Two proposed lower bounds for 10 electrons (6 up, 4 down) in a 3D trap

In the 3D continuum and in oscillator units, 10 electrons (6 up, 4 down) have H = Σ (pᵢ² + rᵢ²)/2 + Σ 6/rᵢⱼ, with 45 pairs. E is the lowest energy.
Test these claims.
(a) The oscillator shells give at least 25, and by convexity the classical potential energy is at least 405/60^(1/3), so E ≥ 25 + 405/60^(1/3).
(b) Use 1/r ≥ 3/(2·4.1) − r²/(2·4.1³). Each electron's 9 partners reduce its spring constant by 54/4.1³, and the terms rᵢ·rⱼ average to zero, so E ≥ 25·√(1 − 54/4.1³) + 405/4.1.

Final and intermediate bounds are rounded outwards (lower ones down, upper ones up) unless marked otherwise, with their coefficients rounded in the safe direction. The gap comes from the printed bounds.

1. A determinant. Fill the unit oscillator's orbitals, labelled by Cartesian quanta: (0,0,0) (1,0,0) (0,1,0) (0,0,1) (1,1,0) (1,0,1) for spin up; (0,0,0) (1,0,0) (0,1,0) (0,0,1) for spin down. The pair distribution follows from the form factors ⟨a|e^(ik·r)|b⟩, quoted without e^(−x/2), where x = k²/2. Each mode contributes the Laguerre polynomial Lₙ(y) on the diagonal, and the squared modulus (m!/n!)y^(n−m)[Lₘ^(n−m)(y)]² between m < n quanta, with y half the square of that component of k.
Averaged over directions, the square of the diagonal form factors' sum is 100 − 200x/3 + 208x²/15 − 32x³/35 + 8x⁴/315.
Exchange removes the sum of all squared moduli, 6 + 5x²/3 + 8x⁴/315 (spin up) and 4 + x² (spin down).
Halving the rest, Σ⟨e^(ik·rᵢⱼ)⟩ = (45 − 100x/3 + 5.6x² − 16x³/35)e^(−x). By Fourier transformation, xʲe^(−x) adds to ⟨rˢ⟩ the Gaussian's value times (−s/2)(1 − s/2)…(j − 1 − s/2).
In Σ⟨1/rᵢⱼ⟩ the powers of x count as 1, 1/2, 3/4, 15/8 times √(2/π), which gives (45 − 50/3 + 4.2 − 6/7)·√(2/π) ≤ 25.274.
No particle can lose a quantum, so the centre of mass is in its ground state, and the relative motion has the oscillator energy 10 + 27/2 = 47/2, half of it kinetic.

2. The upper bound. Stretching only the relative coordinates by t gives ⟨H⟩ ≤ 3/2 + 47/(4t²) + 47t²/4 + 151.65/t. At t = 1.9, E ≤ 127.0.

3. A bound that holds. 1/r is convex in r², so 1/r ≥ 3/(2d) − r²/(2d³) for any d > 0, which leaves a solvable oscillator. The sum of rᵢⱼ² is the particle number times the sum of squared distances from the centre of mass, so only the relative modes soften, to a frequency Ω. Here Ω² = 1 − 60/d³ and the constant is 405/d. Filling shells, the relative modes give at least (47/2)Ω. At and near the optimized d:
d = 4: Ω = √(1 − 60/4³) = 0.25 and E ≥ 3/2 + (47/2)·0.25 + 405/4 ≥ 108.6
d = 5.1: Ω = √(1 − 60/5.1³) ≥ 0.7400 and E ≥ 3/2 + (47/2)·0.7400 + 405/5.1 ≥ 98.3

4. The claims.
(a) comes to 128.4 (rounded down), and is false: the trial state lies at least 1.4 below it. Both numbers use the whole trap.
(b) comes to about 110.4, which the bounds here don't decide. The argument fails. Σ rᵢ·rⱼ over pairs can be as low as −Σ rᵢ²/2, which replaces 9 by 10 for the relative modes.

Result: 108.6 ≤ E ≤ 127.0. The gap is 18.0% of the trial energy's rise above the free level, 127.0 − 25 = 102.